Sums of squares for the transverse-field Ising ladder

Each cell n ∈ ℤ has two spins ½, with Pauli matrices (Xₙ, Yₙ, Zₙ) and (X′ₙ, Y′ₙ, Z′ₙ), and

H = Σₙ [−XₙXₙ₊₁ − X′ₙX′ₙ₊₁ − XₙX′ₙ − 2 (Zₙ + Z′ₙ)].

Bound the ground-state energy per cell, e, by writing H as a constant plus squares.

Bounds are rounded outwards (lower ones down, upper ones up), but values after ≈ are rounded to the nearest. Gaps come from the printed numbers.

Term by term, e ≥ −7. Anticommuting terms do better: (−X₁X₂ − 2Z₁)² = 5 and (−X′₁X′₂ − 2Z′₁)² = 5, which leaves −X₁X′₁, so e ≥ −√5 − √5 − 1 ≥ −5.473.

A square A†A has a nonnegative mean, and a Pauli string's lies in [−1, 1]. Write ≃ for equality once summed over translates.
A = 5 − 4Z′₁ − 2X₁X′₁ − iY₁X′₁ − 2X′₁X′₂ has A†A = 50 − 4Z₁ − 40Z′₁ − 20X₁X′₁ − 8Y₁Y′₁ − 20X′₁X′₂ + 8X₁X′₂.
B = 11X₁X′₁ + 9iY₁X′₁ − 2Z₁Z′₁ − 5X′₁X₂ − 2X′₁X′₂ has B†B = 235 − 198Z₁ + 44Y₁Y′₁ + 20X₂X′₂ − 110X₁X₂ − 44X₁X′₂ ≃ 235 − 198Z₁ + 20X₁X′₁ + 44Y₁Y′₁ − 110X₁X₂ − 44X₁X′₂.
The summand of H is then ≃ (1/20) A†A + (1/110) B†B − 51/11 − (2/11) X₁X′₁, so e ≥ −51/11 − 2/11 = −53/11 ≈ −4.8182.

A better choice:
C = 1 + 12iX′₁Y₂ − 7Y′₁Y₂ − 12iY₂X′₂ + 7Y₂Y′₂ − Y₁Y₂ has C†C = 388 − 168Z′₁ − 168Z′₂ + 14Y₁Y′₁ − 14Y′₁Y₂ + 14Y₂Y′₂ − 2Y₁Y₂ − 288X′₁X′₂ − 98Y′₁Y′₂ − 14Y₁Y′₂ ≃ 388 − 336Z′₁ + 28Y₁Y′₁ − 14Y′₁Y₂ − 2Y₁Y₂ − 288X′₁X′₂ − 98Y′₁Y′₂ − 14Y₁Y′₂.
D = 7 − 8Z₂ + 3iY₂X′₂ − Y₂Y′₂ + 2iX₁Y₂ − 2X₂X₃ has D†D = 131 − 112Z₂ − 6Z′₂ − 48X₂X′₂ − 14Y₂Y′₂ − 32X₁X₂ − 28X₂X₃ + 12X₁X′₂ + 12Z₂X′₂X₃ + 8X₁Z₂X₃ ≃ 131 − 112Z₁ − 6Z′₁ − 48X₁X′₁ − 14Y₁Y′₁ − 60X₁X₂ + 12X₁X′₂ + 12Z₁X′₁X₂ + 8X₁Z₂X₃.
E = 3Z₂ + Y′₁Y₂ + 3iY₂X′₂ − 2Y₂Y′₂ − 10iX₁Y₂ + 8Y₁Y₂ − 2X₂X₃ has E†E = 191 − 160Z₁ − 12Z′₂ + 16Y₁Y′₁ + 18X₂X′₂ − 60X₁X₂ − 4Y′₁Y′₂ − 60X₁X′₂ − 32Y₁Y′₂ + 12Z₂X′₂X₃ − 40X₁Z₂X₃ ≃ 191 − 160Z₁ − 12Z′₁ + 18X₁X′₁ + 16Y₁Y′₁ − 60X₁X₂ − 4Y′₁Y′₂ − 60X₁X′₂ − 32Y₁Y′₂ + 12Z₁X′₁X₂ − 40X₁Z₂X₃.
F = 2Z₂ + 5Y′₁Y₂ − 11iY₂X′₂ + 12Y₂Y′₂ + 4Z₂Z′₂ + 2Y₁Y₂ − 3X₂X₃ has F†F = 323 − 248Z′₂ + 20Y₁Y′₁ − 140X₂X′₂ + 120Y′₁Y′₂ + 48Y₁Y′₂ − 66Z₂X′₂X₃ ≃ 323 − 248Z′₁ − 140X₁X′₁ + 20Y₁Y′₁ + 120Y′₁Y′₂ + 48Y₁Y′₂ − 66Z₁X′₁X₂.
The summand of H is then ≃ 0.00347 C†C + 0.0139 D†D + 0.00278 E†E + 0.00274 F†F − 4.58326 + 0.0016 Z₁ − 0.0378 Z′₁ + 0.00076 X₁X′₁ − 0.00184 Y₁Y′₁ + 0.04858 Y′₁Y₂ + 0.0008 X₁X₂ + 0.00694 Y₁Y₂ − 0.00064 X′₁X′₂ + 0.02238 Y′₁Y′₂ + 0.00602 Y₁Y′₂ − 0.01932 Z₁X′₁X₂, so e ≥ −4.72994, after subtracting the sizes of the leftover strings.

Matrix-product states of bond dimension χ give e ≤ −4.408 (χ = 2), −4.454 (χ = 4) and −4.456 (χ = 8 to 32). From its unrounded means, the best has ⟨C†C⟩ = 15.8, ⟨D†D⟩ = 0.95, ⟨E†E⟩ = 12.1 and ⟨F†F⟩ = 23.7. With their weights these contribute 0.055 + 0.013 + 0.034 + 0.065 = 0.167 to its excess of about 0.274 over −4.72994, and the leftover strings the rest. The best product state found has −4.333, which puts the correlation energy at about 0.123. Gaps to −4.456 below are fractions of that.

A semidefinite program finds the best squares built from all strings, of limited length, in a window of sites (ordered 1, 1′, 2, …), with leftover terms of H bounded by their size:

most factors | most sites spanned | window | strings | e ≥ | gap | time
1 | 1 | 4 | 13 | −4.727 | 220% | 0.02 s
1 | 1 | 12 | 37 | −4.539 | 67% | 0.03 s
2 | 2 | 4 | 40 | −4.685 | 186% | 0.02 s
2 | 2 | 10 | 112 | −4.506 | 41% | 0.2 s
2 | 3 | 6 | 100 | −4.538 | 67% | 0.1 s
3 | 3 | 4 | 112 | −4.685 | 186% | 0.08 s
3 | 3 | 6 | 208 | −4.537 | 66% | 0.8 s
2 | 3 | 10 | 184 | −4.487 | 25% | 1 s
3 | 4 | 6 | 397 | −4.537 | 66% | 4 s

So −4.487 ≤ e ≤ −4.456. The lower bound comes from the row (2, 3, 10), by a separate certificate that is not printed. The row (2, 2, 10) falls from −4.506 to −4.520 when the squares may not use Y′ₙ anywhere, −4.520 without Yₙ, −4.519 without Xₙ, −4.519 without X′ₙ, −4.508 without XₙZ′ₙ, −4.508 without ZₙX′ₙ, −4.507 without YₙZ′ₙ and −4.507 without ZₙY′ₙ. Other strings, which it uses no more than these, were not tested.

uncertified mean | best row's optimum | trial state
XₙXₙ₊₁ | 0.436 | 0.378
X′ₙX′ₙ₊₁ | 0.436 | 0.378
XₙX′ₙ | 0.443 | 0.402
Zₙ | 0.793 | 0.825
Z′ₙ | 0.793 | 0.825
YₙY′ₙ | −0.174 | −0.185
Y′ₙYₙ₊₁ | −0.042 | −0.042
YₙYₙ₊₁ | −0.170 | −0.178
Y′ₙY′ₙ₊₁ | −0.170 | −0.178